Casimir bounds for a Heisenberg magnet on a graph of eleven sites and 14 bonds

Site i has spin sᵢ and spin vector Sᵢ (ħ = 1). Enclose the lowest eigenvalue E₀ of
  (a) H = 2S₁·S₂ + 2S₁·S₃ + 2S₂·S₄ + S₃·S₄ + S₃·S₅ + 2S₄·S₆ + 2S₅·S₆ + 2S₅·S₇ + S₅·S₈ + 2S₆·S₉ + S₇·S₁₀ + 2S₈·S₉ + S₈·S₁₀ + 2S₉·S₁₁, with spin 3/2 on sites 1, 4, 6, 7, 8 and 11; 1/2 on sites 2, 3, 5, 9 and 10
  (b) H = 2S₁·S₂ + 2S₁·S₃ + 2S₂·S₄ + 2S₃·S₄ + 2S₃·S₅ + S₄·S₆ + S₅·S₆ + 2S₅·S₇ + 2S₅·S₈ + S₆·S₉ + 2S₇·S₁₀ + S₈·S₉ + 2S₈·S₁₀ + S₉·S₁₁, with all spins 1/2
  (c) H = S₁·S₂ + S₁·S₃ + S₂·S₄ + 2S₃·S₄ + 2S₃·S₅ + 2S₄·S₆ + S₅·S₆ + 2S₅·S₇ + 2S₅·S₈ + 2S₆·S₉ + S₇·S₁₀ + 2S₈·S₉ + S₈·S₁₀ + S₉·S₁₁, with spin 5/2 on sites 1, 3, 4, 8, 9 and 11; 1/2 on sites 2, 5, 6, 7 and 10

Bounds are rounded outwards (lower ones down, upper ones up). Percentages come from the rounded numbers as printed.

(a) Giving each term its own lowest eigenvalue, E₀ ≥ −133/4. Larger blocks can do better, and the addition of angular momenta solves some of them.

If the spins of two groups of sites add up to p ≥ q, the scalar product of their spin vectors is at least −q(p + 1). Allowing stars (a site with some of its neighbours), write H as the sum of the left sides in
  2S₁·(S₂ + S₃) ≥ −2·1·(5/2) = −5
  S₄·(S₂ + S₆) ≥ −(3/2)·3 = −9/2
  S₄·(S₂ + S₃ + S₆) ≥ −(3/2)·(7/2) = −21/4
  S₅·(S₆ + S₇) ≥ −(1/2)·4 = −2
  S₅·(S₃ + S₆ + S₇ + S₈) ≥ −(1/2)·6 = −3
  2S₉·(S₆ + S₈ + S₁₁) ≥ −2·(1/2)·(11/2) = −11/2
  S₁₀·(S₇ + S₈) ≥ −2
The shared terms add up: 1 + 1 = 2 for S₂·S₄, S₄·S₆, S₅·S₆, S₅·S₇. So E₀ ≥ −109/4 = −27.25. Allowing bipartite blocks (two groups with every bond between them) gains nothing.

For an upper bound, take the state with
  S₁ + S₄ + S₅ (spin 7/2) and S₂ + S₃ + S₆ (spin 5/2) coupled to spin 1 down, with scalar product −45/4 and ⟨S₁ᶻ⟩ = ⟨S₄ᶻ⟩ = −27/28, ⟨S₂ᶻ⟩ = ⟨S₃ᶻ⟩ = 1/4, ⟨S₅ᶻ⟩ = −9/28, ⟨S₆ᶻ⟩ = 3/4
  S₈ + S₁₁ (spin 3) and S₉ coupled to spin 5/2 up, with scalar product −2 and ⟨S₈ᶻ⟩ = ⟨S₁₁ᶻ⟩ = 10/7, ⟨S₉ᶻ⟩ = −5/14
  S₁₀ᶻ = −1/2, S₇ᶻ = 3/2
In a group of sites at its largest spin p, Sᵢ acts as sᵢ/p times the group's spin, and an inner bond gives sᵢsⱼ. The moments follow from a rule: if spins p and q are coupled to total spin S with Sᶻ = S, the first has the mean z component [S(S+1) + p(p+1) − q(q+1)]/(2S + 2). A bond between separate factors of the state gives ⟨Sᵢᶻ⟩⟨Sⱼᶻ⟩. This gives ⟨H⟩ = 2·(−27/28) + 2·(−27/28) + 2·(−27/28) − 27/28 − 9/28 + 2·(−81/28) + 2·(−27/28) + 2·(−9/28)·(3/2) + (−9/28)·(10/7) + 2·(3/4)·(−5/14) + (3/2)·(−1/2) + 2·(−1) + (10/7)·(−1/2) + 2·(−1) = −4353/196 ≤ −22.2091.

Hence −27.25 ≤ E₀ ≤ −22.2091, a gap of 23% of the trial energy's depth below the spectrum's mean (at 0).

(b) Term by term, E₀ ≥ −69/4.

Allowing stars, write H as the sum of the left sides in
  S₁·(S₂ + S₃) ≥ −(1/2)·2 = −1
  S₂·(S₁ + S₄) ≥ −1
  S₃·(S₁ + S₄ + S₅) ≥ −(1/2)·(5/2) = −5/4
  S₄·(S₂ + S₃ + S₆) ≥ −5/4
  S₅·(S₇ + S₈) ≥ −1
  S₅·(S₃ + S₆ + S₇ + S₈) ≥ −(1/2)·3 = −3/2
  S₉·(S₆ + S₈ + S₁₁) ≥ −5/4
  2S₁₀·(S₇ + S₈) ≥ −2·(1/2)·2 = −2
Here 1 + 1 = 2 for S₁·S₂, S₁·S₃, S₂·S₄, S₃·S₄, S₃·S₅, S₅·S₇, S₅·S₈. So E₀ ≥ −41/4 = −10.25. Allowing bipartite blocks gains nothing.

For an upper bound, take the state with
  S₂ + S₃ (spin 1) and S₁ + S₄ (spin 1) coupled to spin 0, with scalar product −2
  S₆ + S₁₁ (spin 1) and S₉ coupled to spin 1/2 up, with scalar product −1 and ⟨S₆ᶻ⟩ = ⟨S₁₁ᶻ⟩ = 1/3, ⟨S₉ᶻ⟩ = −1/6
  S₇ + S₈ (spin 1) and S₅ + S₁₀ (spin 1) coupled to spin 0, with scalar product −2
This gives ⟨H⟩ = 2·(−1/2) + 2·(−1/2) + 2·(−1/2) + 2·(−1/2) + 2·(−1/2) + 2·(−1/2) − 1/2 + 2·(−1/2) + 2·(−1/2) − 1/2 = −9.

Hence −10.25 ≤ E₀ ≤ −9, a gap of 14% of the trial energy's depth below the spectrum's mean (at 0). Numerically (uncertified) E₀ ≈ −9.5278, so the lower bound has 58% of the slack.

(c) Term by term, E₀ ≥ −299/4.

Allowing stars, write H as the sum of the left sides in
  S₁·S₂ ≥ −(1/2)·(7/2) = −7/4
  S₃·(S₁ + S₄ + S₅) ≥ −(5/2)·(13/2) = −65/4
  S₄·(S₂ + S₃ + S₆) ≥ −(5/2)·(9/2) = −45/4
  S₅·(S₃ + S₆ + S₇ + S₈) ≥ −(1/2)·7 = −7/2
  S₆·(S₄ + S₉) ≥ −(1/2)·6 = −3
  S₇·(S₅ + S₁₀) ≥ −1
  S₈·(S₅ + S₉ + S₁₀) ≥ −45/4
  S₉·(S₆ + S₈ + S₁₁) ≥ −65/4
Here 1 + 1 = 2 for S₃·S₄, S₃·S₅, S₄·S₆, S₅·S₇, S₅·S₈, S₆·S₉, S₈·S₉. So E₀ ≥ −257/4 = −64.25. Allowing bipartite blocks gains nothing.

For an upper bound, take the state with
  S₂ + S₃ (spin 3) and S₁ + S₄ + S₅ (spin 11/2) coupled to spin 5/2 down, with scalar product −39/2 and ⟨S₁ᶻ⟩ = ⟨S₄ᶻ⟩ = −325/154, ⟨S₂ᶻ⟩ = 5/14, ⟨S₃ᶻ⟩ = 25/14, ⟨S₅ᶻ⟩ = −65/154
  S₆ + S₈ + S₁₁ (spin 11/2) and S₉ + S₁₀ (spin 3) coupled to spin 5/2 up, with scalar product −39/2 and ⟨S₆ᶻ⟩ = 65/154, ⟨S₈ᶻ⟩ = ⟨S₁₁ᶻ⟩ = 325/154, ⟨S₉ᶻ⟩ = −25/14, ⟨S₁₀ᶻ⟩ = −5/14
  S₇ᶻ = 1/2
This gives ⟨H⟩ = −65/44 − 325/44 − 65/44 + 2·(−325/44) + 2·(−65/44) + 2·(−325/154)·(65/154) + (−65/154)·(65/154) + 2·(−65/154)·(1/2) + 2·(−65/154)·(325/154) + 2·(−65/44) + (1/2)·(−5/14) + 2·(−325/44) − 65/44 − 325/44 ≤ −59.0008.

Hence −64.25 ≤ E₀ ≤ −59.0008, a gap of 8.9% of the trial energy's depth below the spectrum's mean (at 0).